Casimir bounds for Ni₆ as a closed ladder of 3 rungs with crossed diagonals

All 6 sites are Ni²⁺ (s = 1). H = Σ J Sᵢ·Sⱼ over 15 bonds (model values, cm⁻¹):
J = 20 on 1–5, 1–6, 2–4, 2–6, 3–4, 3–5
J = 4 on 1–2, 1–3, 1–4, 2–3, 2–5, 3–6, 4–5, 4–6, 5–6
Bound E₀, the lowest of its 729 energies, by splitting H into solvable pieces.

Bounds are rounded outwards (lower ones down, upper ones up). Gaps, the slack and its shares come from the printed numbers.

If H is a sum of pieces, E₀ is at least the sum of their lowest eigenvalues. S(A) sums the spins on the sites A, so S(A)² = Σ s(s+1) + 2Σ Sᵢ·Sⱼ. Two such spins of sizes a and b, coupled to c (written a ⊗ b → c), have S(A)·S(B) = [c(c+1) − a(a+1) − b(b+1)]/2. Images are under the 12 symmetries generated by (1 2)(4 5), (2 3)(5 6) and (1 4)(2 5)(3 6).

Minimizing each bond, E₀ ≥ −9×4×1×(1 + 1) − 6×20×1×(1 + 1) = −312. That would need S₁·S(2…6) = −5×2 = −10, below its minimum −6.

A star is a site with some of its neighbours. A linear program shares the couplings among stars:
  2 S₁·S(2…6) ≥ −2×1×(5 + 1) = −12 [6 images]
  8 S₁·S(5,6) ≥ −8×1×(2 + 1) = −24; likewise S₂·S(4,6), S₃·S(4,5), S₄·S(2,3), S₅·S(1,3) and S₆·S(1,2)
Pairs in several pieces get their full J: 2×2 = 4 on 1–2, 1–4; 2×8 + 2×2 = 20 on 1–5 (and pairs equivalent by symmetry). So E₀ ≥ −6×12 − 6×24 = −216. No weights do better: ⟨Sᵢ·Sⱼ⟩ = −1 on 1–2, 1–3, 1–4, 2–3, 2–5, 3–6, 4–5, 4–6, 5–6; −1.5 on 1–5, 1–6, 2–4, 2–6, 3–4, 3–5 obeys all such inequalities at this energy. But it makes S(1…6)² = 12 + 2×(−9×1 − 6×1.5) = −24, below its minimum 0.

Adding cliques:
  2 S(1…6)² ≥ 0
  8 S₁·S(5,6) ≥ −8×1×(2 + 1) = −24; likewise S₂·S(4,6), S₃·S(4,5), S₄·S(2,3), S₅·S(1,3) and S₆·S(1,2)
Pairs in several pieces get their full J: 2×8 + 4 = 20 on 1–5 (and pairs equivalent by symmetry). Subtract the squares' s(s+1) terms, 12×2 = 24. So E₀ ≥ −6×24 − 24 = −168. Bicliques such as S(1,2)·S(3,4,5,6) gain nothing.

Any state's mean energy bounds E₀ from above. A collinear state with 4, 5, 6 down frustrates 1–2, 1–3, 2–3, 4–5, 4–6, 5–6 and gives −6×20 − 3×4 + 6×4 = −108. In a coupled state Sᵢ acts as gᵢS(A) (projection theorem), with g = 1 at first. Joining A to B adds the energy K times the product S(A)·S(B), where K = Σ J gᵢgⱼ over the bonds between them:
  Align S(1,3) to 2: g = 1/2, inner bonds 4×1 = 4.
  Align S(4,6) to 2: g = 1/2, inner bonds 4×1 = 4.
  S(1,3) with S₅, 2 ⊗ 1 → 1: product (2 − 6 − 2)/2 = −3, K = 2×20×(1/2) = 20, energy −60; g scales by (6 − 3)/2 = 3/2 and −1/2.
  S(1,3,5) with S₂, 1 ⊗ 1 → 2: product (6 − 2 − 2)/2 = 1, K = 2×4×(3/4) + 4×(−1/2) = 4, energy 4; g scales by 1/2 and 1/2.
  S(1,2,3,5) with S(4,6), 2 ⊗ 2 → 0: product (0 − 6 − 6)/2 = −6, K = 2×4×(3/8)×(1/2) + 2×20×(3/8)×(1/2) + 2×20×(1/2)×(1/2) + 2×4×(−1/4)×(1/2) = 18, energy −108.
So E₀ ≤ 3×4 − 60 − 108 = −156, with S = 0.

method | certified E₀ | relative gap to −161.87
15 bonds | ≥ −312.00 | 93%
+ 156 stars | ≥ −216.00 | 33%
+ 42 cliques | ≥ −168.00 | 3.8%
+ 130 bicliques | ≥ −168.00 | 3.8%
+ mixtures of S(A)², S(B)², S(A)·S(B) (<0.1 s) | ≥ −168.00 | 3.8%
SDP, ⟨O†O⟩ ≥ 0 for O linear in the spins (3 moments, <0.1 s) | ≥ −216.01 | 33%
SDP, O quadratic (20 moments, <0.1 s) | ≥ −162.73 | 0.53%
collinear | ≤ −108.00 | 33%
coupled | ≤ −156.00 | 3.6%
diagonalization (blocks ≤ 40, <0.1 s) | −161.88 to −161.87 | 0

Uncertified ⟨Sᵢ·Sⱼ⟩, averaged over images, in the ground state (coupled state in brackets): 0.865 (0.833) on 1–2, −0.858 (−0.917) on 1–4, −1.436 (−1.375) on 1–5. The last split's slack, −161.87 + 168 = 6.13, divides among its pieces by how far their means in that state (from unrounded correlations) exceed their minima:
piece | mean | minimum | share with images
8 S₁·S(5,6) | −22.98 | −24 | 100%
2 S(1…6)² | 0 | 0 | 0%

Diagonalization finds S = 0 for the ground state. It puts other total spins, led by 1, above −146.35, so at least 15.52 cm⁻¹ higher.